When do the charges 9 and −10 bind the state (0,1,1)?

An electron in ℝ³ has H = −½Δ − 9/r_A + 10/r_B in atomic units, with A and B fixed R apart. In ξ = (r_A+r_B)/R and η = (r_B−r_A)/R, that state has axial angular momentum m = 1, no node in ξ and one node in η. We enclose the critical distance R* beyond which its energy E is negative.

Bounds are rounded outwards (lower ones down, upper ones up). Gaps and percentages come from the printed bounds, and the last table's shares are rounded down.

Far apart it is A's n = 3 parabolic state with n₁ = 0 and n₂ = 1, and E ≈ −9/2 + 10/R + 5/R², whose first two terms cancel at R = 20/9. By scaling, a level once bound stays so as R grows. At zero energy, 2r_Ar_B·H splits into X = −∂(ξ²−1)∂ + 1/(ξ²−1) + Rξ and Y = −∂(1−η²)∂ + 1/(1−η²) − 19Rη. The state is bound exactly when X's lowest eigenvalue α and Y's second β have α + β < 0.
Put κ² = 2R and x = κ(ξ−1). Expand in Laguerre functions, f = √x e^(−x/2) Σ cₖLₖ⁽¹⁾(x), whose squared norms go as the binomials C(k+1,1). X is the diagonal κ(2k+2) + κ²/2 + ¼, plus D†D with D = x d/dx + ½, minus 0.5κ/(x+2κ). D†D is a sum of squares, Σ ¼C(k+1,1)[k·cₖ₋₁ − (k+2)cₖ₊₁]². The last term is −1/4 plus more squares, since f²x/(x+2κ) is the minimum of (f−d)² + xd²/(2κ) over a second series d with coefficients dₖ. On series Σ (2l+1)uₗPₗ⁽¹⁾(η) of associated Legendre functions, Y has the form Σ C(l+1,2)[(2l+1)(l²+l−19R)uₗ² + 19R(l+2)(uₗ−uₗ₊₁)²]. Dropping squares lowers every eigenvalue, setting coefficients to zero raises it, and the negative pivots of Gaussian elimination count a form's negative eigenvalues. Forms are shown rounded, but their pivots come from the exact ones.

Take κ = 2.05, so R = 2.10125, and drop the squares that reach k ≥ 3 or l ≥ 10. X − 6.5 leaves a tail ≥ 12.0 and
−0.2988c₀² + 7.603c₁² + 23.70c₂² + 0.25(2c₁)² + 0.5(c₀ − 3c₂)² + 0.25(c₀ − d₀)² + 0.5(c₁ − d₁)² + 0.75(c₂ − d₂)² + 0.1220(d₀ − d₁)² + 0.3659(d₁ − d₂)²,
with the pivots 0.372 (d₀), 0.283 (c₀), 0.924 (d₁), 8.83 (c₁), 0.967 (d₂), 19.9 (c₂), so α ≥ 6.5. Y + 6.5 leaves a tail ≥ 76.5 and this matrix:
l | diagonal | to l+1 | pivot
1 | 25.5 | −119.8 | 25.5
2 | 187.5 | −479.1 | −375
3 | 777 | −1198 | 1389
4 | 2385 | −2395 | 1352
5 | 6023 | −4192 | 1779
6 | 13241 | −6707 | 3363
7 | 26250 | −10061 | 12872
8 | 48042 | −14373 | 40179
9 | 62745 | – | 57604
With one negative pivot, β ≥ −6.5, so R* ≥ 2.10125.

Take κ = 2.1, so R = 2.205, and zero the coefficients with k ≥ 3 or l ≥ 10. X − 7 leaves the form
−0.595c₀² + 7.21c₁² + 23.42c₂² + 0.25(2c₁)² + 0.5(c₀ − 3c₂)² + 0.75(2c₁)² + (3c₂)² + 0.25(c₀ − d₀)² + 0.5(c₁ − d₁)² + 0.75(c₂ − d₂)² + 0.1190(d₀ − d₁)² + 0.3571(d₁ − d₂)² + 0.7143d₂²,
with the pivots 0.369 (d₀), −0.0144 (c₀), 1.39 (d₁), 11.5 (c₁), 1.73 (d₂), 141 (c₂), so α < 7. Y + 7 leaves this matrix:
l | diagonal | to l+1 | pivot
1 | 27 | −125.7 | 27.0
2 | 195 | −502.7 | −390
3 | 798 | −1257 | 1446
4 | 2430 | −2514 | 1338
5 | 6105 | −4399 | 1381
6 | 13377 | −7038 | −637
7 | 26460 | −10558 | 104259
8 | 48348 | −15082 | 47279
9 | 82935 | – | 78124
With 2 negative pivots, β < −7, so R* < 2.205.

With R tuned, longer cuts close in on R*:
Laguerre terms | Legendre terms | R* ≥ | R* < | gap/R* | time
2 | 3 | 1.29 | none | – | 20 ms
2 | 5 | 1.71 | 2.38 | 31% | 10 ms
2 | 7 | 2.087 | 2.166 | 3.7% | 10 ms
3 | 9 | 2.1528 | 2.1555 | 0.13% | 20 ms
4 | 9 | 2.1530 | 2.1554 | 0.11% | 20 ms
6 | 9 | 2.15488 | 2.15508 | 0.0093% | 30 ms
9 | 11 | 2.15504424 | 2.15504518 | 4.4×10⁻⁵% | 50 ms
The estimate 20/9 was 3.1% too large.

Past 2.16, separation at E < 0 encloses the energy:
R | E | share of −9/2, at least | large-R series
2.4 | [−0.263, −0.262] | 5.8% | 0.535
2.8 | [−0.728, −0.727] | 16% | −0.291
3.4 | [−1.34, −1.33] | 29% | −1.13
4.3 | [−1.99, −1.98] | 44% | −1.90
6.5 | [−2.86, −2.85] | 63% | −2.84
11 | [−3.56, −3.55] | 78% | −3.55